Lower bounds from smaller clusters, for t d p K⁻ π⁻

Five point charges move in continuous three-dimensional space, with H = Σ pᵢ²/2mᵢ + Σᵢ<ⱼ qᵢqⱼ/rᵢⱼ and ħ = 1. Particles 1 to 5 are t, d, p, K⁻, π⁻, with charges +1, +1, +1, −1, −1 and masses 26.58, 17.75, 8.88, 4.672, 1.321 in muon masses, so that energies are in muonic hartree. Only Coulomb forces act, and nothing decays. E is the bottom of the spectrum, at zero total momentum. Labels such as 14 name groups of particles. Bound E by splitting H.

Bounds are rounded outwards (lower ones down, upper ones up), with each ν in the sums over pairs rounded down. Gaps, and percentages of them, come from the printed numbers.

If H is split into pieces, E is at least the sum of their ground energies. An attraction −g/r with kinetic energy νk²/2, where the momentum k is conjugate to the separation, has the ground energy −g²/(2ν). An isolated pair has ν = 1/mᵢ + 1/mⱼ:
attracting pairs | g | ν | energy alone
14 | 1 | 1/26.58 + 1/4.672 | −1.987
15 | 1 | 1/26.58 + 1/1.321 | −0.6292
24 | 1 | 1/17.75 + 1/4.672 | −1.849
25 | 1 | 1/17.75 + 1/1.321 | −0.6147
34 | 1 | 1/8.88 + 1/4.672 | −1.531
35 | 1 | 1/8.88 + 1/1.321 | −0.5750

Drop the repulsions (12, 13, 23, 45) and divide each particle's kinetic energy equally among its attractions. Rounded down, the pairs get ν₁₄ = 0.09015; ν₁₅ = 0.2711; ν₂₄ = 0.09951; ν₂₅ = 0.2805; ν₃₄ = 0.1276; ν₃₅ = 0.3086, so E ≥ −½[1/0.09015 + 1/0.2711 + 1/0.09951 + 1/0.2805 + 1/0.1276 + 1/0.3086] ≥ −19.7366. Better, particle 1 gives all to 14; 2 gives all to 24; 3 gives all to 34; 4 gives 0.48 to 14, 0.39 to 24 and 0.13 to 34; 5 gives 1/3 to 15, 1/3 to 25 and 1/3 to 35. Then ν₁₄ = 0.1403; ν₁₅ = ν₂₅ = ν₃₅ = 0.2523; ν₂₄ = 0.1398; ν₃₄ = 0.1404, and E ≥ −½[1/0.1403 + 3 × 1/0.2523 + 1/0.1398 + 1/0.1404] ≥ −16.6469.

At zero total momentum p₁ can be eliminated, and any combination Σcₙpₙ with cⱼ − cᵢ = 1 (and c₁ = 0) is conjugate to the separation of i and j. A semidefinite program picks
k₁₄ = 0.445p₂ + 0.452p₃ + p₄ + 0.306p₅, ν₁₄ = 0.1743
k₁₅ = 0.13p₂ + 0.149p₃ + 0.087p₄ + p₅, ν₁₅ = 0.327
k₂₄ = −0.501p₂ + 0.015p₃ + 0.499p₄ − 0.136p₅, ν₂₄ = 0.1839
k₂₅ = −0.151p₂ + 0.024p₃ − 0.038p₄ + 0.849p₅, ν₂₅ = 0.331
k₃₄ = 0.006p₂ − 0.641p₃ + 0.359p₄ − 0.143p₅, ν₃₄ = 0.215
k₃₅ = 0.006p₂ − 0.232p₃ − 0.037p₄ + 0.768p₅, ν₃₅ = 0.344
To three decimals, Σνk² is 0.094p₂² + 0.15p₃² + 0.251p₄² + 0.793p₅² + 0.075p₂·p₃ + 0.075p₂·p₄ + 0.075p₂·p₅ + 0.075p₃·p₄ + 0.075p₃·p₅ + 0.076p₄·p₅, and twice the kinetic energy is 0.094p₂² + 0.15p₃² + 0.252p₄² + 0.795p₅² + 0.075p₂·p₃ + 0.075p₂·p₄ + 0.075p₂·p₅ + 0.075p₃·p₄ + 0.075p₃·p₅ + 0.075p₄·p₅. Unrounded, the latter minus the former is positive semidefinite. So E ≥ −½[1/0.1743 + 1/0.327 + 1/0.1839 + 1/0.331 + 1/0.215 + 1/0.344] ≥ −12.4062.

A triple can also keep part of a repulsion. Each takes a positive part of the kinetic form, which fixes its three ν (rounded here, with their shares of the isolated values; the rest of each is spent in triples that lack that pair). Its energy is at least inf (hφ)/φ for its Hamiltonian h and any φ > 0 (Barta). Here log φ is a polynomial of 255 terms in compactified distances, and Bernstein expansions verify the infimum. With optimized shares:
145: potential −0.15/r₁₄ − 0.31/r₁₅ + 0.4/r₄₅, with ν₁₄ = 0.03271 (13%), ν₁₅ = 0.13969 (18%), ν₄₅ = 0.03721 (3.8%). Its pair 15 alone would have −0.3440, and the triple is above −0.34626.
245: potential −0.14/r₂₄ − 0.26/r₂₅ + 0.33/r₄₅, with ν₂₄ = 0.03383 (13%), ν₂₅ = 0.11667 (14%), ν₄₅ = 0.02485 (2.6%). Its pair 25 alone would have −0.2897, and the triple is above −0.29183.
345: potential −0.1/r₃₄ − 0.16/r₃₅ + 0.27/r₄₅, with ν₃₄ = 0.03230 (9.9%), ν₃₅ = 0.08268 (9.5%), ν₄₅ = 0.01163 (1.2%). Its pair 34 alone would have −0.1548, and the triple is above −0.15545.
124: potential −0.48/r₁₄ − 0.52/r₂₄ + 0.61/r₁₂, with ν₁₄ = 0.1126 (45%), ν₂₄ = 0.1322 (49%), ν₁₂ = 0.0013 (1.4%). Its pair 24 alone would have −1.023, and the triple is above −1.03019.
134: potential −0.37/r₁₄ − 0.48/r₃₄ + 0.52/r₁₃, with ν₁₄ = 0.08493 (34%), ν₃₄ = 0.14293 (44%), ν₁₃ = 0.00974 (6.5%). Its pair 34 alone would have −0.8060, and the triple is above −0.81398.
234: potential −0.34/r₂₄ − 0.42/r₃₄ + 0.47/r₂₃, with ν₂₄ = 0.08111 (30%), ν₃₄ = 0.12377 (38%), ν₂₃ = 0.00457 (2.7%). Its pair 24 alone would have −0.7126, and the triple is above −0.72145.
125: potential −0.31/r₁₅ − 0.32/r₂₅ + 0.39/r₁₂, with ν₁₅ = 0.1760 (22%), ν₂₅ = 0.1876 (23%), ν₁₂ = 0.0002 (0.21%). Its pair 25 alone would have −0.2729, and the triple is above −0.27390.
135: potential −0.38/r₁₅ − 0.4/r₃₅ + 0.48/r₁₃, with ν₁₅ = 0.2171 (27%), ν₃₅ = 0.2406 (28%), ν₁₃ = 0.0006 (0.40%). Its pair 15 alone would have −0.3326, and the triple is above −0.33498.
235: potential −0.42/r₂₅ − 0.44/r₃₅ + 0.53/r₂₃, with ν₂₅ = 0.2417 (30%), ν₃₅ = 0.2653 (31%), ν₂₃ = 0.0005 (0.30%). Its pair 25 alone would have −0.3649, and the triple is above −0.37097.
So E ≥ −0.34626 − 0.29183 − 0.15545 − 1.03019 − 0.81398 − 0.72145 − 0.27390 − 0.33498 − 0.37097 ≥ −4.3391.

From above, 300 correlated Gaussians give E ≤ −2.7636, in ball arithmetic. Relative to that energy:
pieces | E ≥ | gap | seconds
pairs, equal shares | −19.7366 | 614% | –
pairs, tuned shares | −16.6469 | 502% | –
pairs, mixed momenta | −12.4062 | 349% | 0.07
triples | −4.3391 | 57% | 270
Thus −4.3391 ≤ E ≤ −2.7636, from the row for triples. Triples close 84% of the gap that pairs leave.

The rest is uncertified. The triples' own trial energies add up to −4.3009, so up to about 2.4% of their gap comes from bounding them, and the rest from the splitting. With the repulsions dropped, the best triples would give about −12.0. In the Gaussian state the repulsion is 1.38 (12), 0.572 (13), 0.539 (23) and 0.870 (45), or 35% of the pairs' gap of 9.6426. Each triple's mean in that state exceeds its bound. The last column is the loss, relative to |E|, of the best splitting without that triple and its copies.
triple | mean | excess, over all copies | loss without it
145 | −0.17168 | 0.17458 | 6.6%
245 | −0.12923 | 0.16260 | 5.7%
345 | 0.07845 | 0.23390 | 3.8%
124 | −0.95323 | 0.07696 | 49%
134 | −0.65321 | 0.16077 | 29%
234 | −0.46060 | 0.26085 | 23%
125 | 0.06264 | 0.33654 | 11%
135 | −0.24338 | 0.09160 | 11%
235 | −0.29345 | 0.07752 | 12%

The relaxations' optimal ⟨1/r⟩, beside the Gaussian state's:
pairs | coupling | pairs' optimum | triples' optimum | Gaussians
12 | +1 | dropped | 0.33 | 1.38
13 | +1 | dropped | 0.18 | 0.572
14 | −1 | 5.74 | 2.3 | 3.14
15 | −1 | 3.06 | 1.1 | 0.969
23 | +1 | dropped | 0.13 | 0.539
24 | −1 | 5.44 | 2.2 | 2.32
25 | −1 | 3.02 | 1.0 | 1.01
34 | −1 | 4.65 | 1.8 | 0.628
35 | −1 | 2.91 | 0.83 | 0.833
45 | +1 | dropped | under 0.02 | 0.870